3 to 28 fermions held together by an exponential well in two dimensions

N identical fermions move in the two-dimensional continuum at zero total momentum, with H = Σpᵢ²/2m + Σv(rᵢⱼ) over all pairs and v(r) = −12 exp(−r). Units are ħ = m = 1. They have two spin states. Bound the bottom E of the spectrum when these hold 2 + 1, 4 + 1, 8 + 6 or 21 + 7 particles.

Bounds are rounded outwards (lower ones down, upper ones up), with each boson energy in the summary rounded up. Gaps come from the printed numbers.

Pairs. At zero total momentum H is the sum over pairs of ap² + v with a = 2/N (Hall–Post), so an even pair is above that operator's lowest even level, and an odd pair above its lowest odd one (0 if there is none). Even pairs outnumber odd ones by at most Σ(column − row) over the Young diagram whose columns are the spin populations.
Stars. H is also half the sum, over each choice of a central particle, of the others moving independently around it in ap² + v with a = 1/(N − 1) (Lévy-Leblond). They must fill its levels by Pauli's rule. Let Fₙ be the sum of the lowest n states; labels such as 1p count the levels within a partial wave. A spin state with n particles then contributes [(N − n)Fₙ + nFₙ₋₁]/2.
Upper bounds come from determinants of oscillator orbitals, the lowest being exp(−r²/2s), filled in the order x, y, xx, xy, …. With Q quanta, their internal kinetic energy is (Q + (N − 1))/2s, and their potential energy is a sum of Talmi integrals Iₖ, the means of v in the densities r²ᵏ exp(−r²/2s). As v is concave in r², any tangent α + λr² lies above it, and that solvable problem bounds E from the same side (envelope theory).

N = 2 + 1. At a = 2/3 the even and odd levels are at least −5.526 and −2.442. The diagram gives 0, so on average at least 1.5 of the 3 pairs are odd, and E ≥ 1.5 × (−5.526) + 1.5 × (−2.442) ≥ −11.96. At a = 1/2 the lowest states are at or above −5.999 (1s) and −3.023 (1p ×2), so E ≥ 0.5 F₂ + 2 F₁ = 0.5 × (−9.022) + 2 × (−5.999) ≥ −16.51. The determinant has Q = 1 and ⟨H⟩ = 1.5/s + (3/2)I₀ + (3/2)I₁. At s = 0.259, I₀, I₁, … ≈ −6.678, −4.883, so ⟨H⟩ ≈ 5.79 − 17.34 and E ≤ −11.55. The tangent at r = 0.831 has α ≈ −7.399 and λ ≈ 3.145, so E ≤ 3α + 3√(6λ) ≤ −9.16.

N = 4 + 1. At a = 2/5 the even and odd levels are at least −6.350 and −3.473. The diagram gives −5, so on average at least 7.5 of the 10 pairs are odd, and E ≥ 2.5 × (−6.350) + 7.5 × (−3.473) ≥ −41.93. At a = 1/4 the lowest states are at or above −7.041 (1s), −4.397 (1p ×2) and −3.074 (2s), so E ≥ 0.5 F₄ + 2 F₃ + 2 F₁ = 0.5 × (−18.909) + 2 × (−15.835) + 2 × (−7.041) ≥ −55.21. The determinant has Q = 4 and ⟨H⟩ = 4/s + (19/8)I₀ + (15/2)I₁ − (17/8)I₂ + (9/4)I₃. At s = 0.204, I₀, I₁, … ≈ −7.099, −5.373, −4.352, −3.649, so ⟨H⟩ ≈ 19.61 − 56.12 and E ≤ −36.51. The tangent at r = 0.856 has α ≈ −7.280 and λ ≈ 2.978, so E ≤ 10α + 8√(10λ) ≤ −29.14.

N = 8 + 6. At a = 1/7 the even and odd levels are at least −7.778 and −5.429. The diagram gives −37, so at least 64 of the 91 pairs are odd, and E ≥ 27 × (−7.778) + 64 × (−5.429) ≥ −557.5. At a = 1/13 the lowest states are at or above −8.485 (1s), −6.460 (1p ×2), −5.291 (2s), −4.949 (1d ×2) and −4.135 (2p ×2), so E ≥ 3 F₈ + 4 F₇ + 4 F₆ + 3 F₅ = 3 × (−44.864) + 4 × (−40.729) + 4 × (−36.594) + 3 × (−31.645) ≥ −538.9. The determinant has Q = 22 and ⟨H⟩ = 17.5/s + 17I₀ + (3471/64)I₁ − (479/16)I₂ + (1821/32)I₃ − (399/16)I₄ + (1135/64)I₅. At s = 0.103, I₀, I₁, … ≈ −8.197, −6.718, −5.782, −5.101, −4.571, −4.141, so ⟨H⟩ ≈ 169.9 − 580.3 and E ≤ −410.4. The tangent at r = 0.705 has α ≈ −8.019 and λ ≈ 4.205, so E ≤ 91α + 35√(28λ) ≤ −349.9.

N = 21 + 7. At a = 1/14 the even and odd levels are at least −8.562 and −6.575. The diagram gives −224, so at least 301 of the 378 pairs are odd, and E ≥ 77 × (−8.562) + 301 × (−6.575) ≥ −2639. At a = 1/27 the lowest states are at or above −9.185 (1s), −7.513 (1p ×2), −6.497 (2s), −6.228 (1d ×2), −5.478 (2p ×2), −5.170 (1f ×2), −4.748 (3s), −4.583 (2d ×2), −4.270 (1g ×2), −4.014 (3p ×2), −3.801 (2f ×2) and −3.491 (1h ×2), so E ≥ 3.5 F₂₁ + 10.5 F₂₀ + 10.5 F₇ + 3.5 F₆ = 3.5 × (−109.526) + 10.5 × (−106.035) + 10.5 × (−48.642) + 3.5 × (−43.164) ≥ −2159. The determinant has Q = 81 and ⟨H⟩ = 54/s + ⟨V⟩. At s = 0.0757, ⟨H⟩ ≈ 713.3 − 2358.7 and E ≤ −1645. The tangent at r = 0.735 has α ≈ −7.869 and λ ≈ 3.914, so E ≤ 378α + 108√(56λ) ≤ −1375.

Summary. The first bound puts every pair in the even level. The gap is between the best lower bound and the upper one, relative to the size of the lower bound.
N | no Pauli rule | parity | stars | upper bound | gap
2 + 1 | −16.58 | −11.96 | −16.51 | −11.55 | 3.4% (parity)
4 + 1 | −63.50 | −41.93 | −55.21 | −36.51 | 13% (parity)
8 + 6 | −707.8 | −557.5 | −538.9 | −410.4 | 24% (stars)
21 + 7 | −3237 | −2639 | −2159 | −1645 | 24% (stars)
Subtracting the energy of a Gaussian state of as many bosons proves that antisymmetry costs at least −11.96 + 16.40 = 4.44 for N = 3, −41.93 + 63.04 = 21.11 for N = 5, −538.9 + 705.2 = 166.3 for N = 14 and −2159 + 3228 = 1069 for N = 28.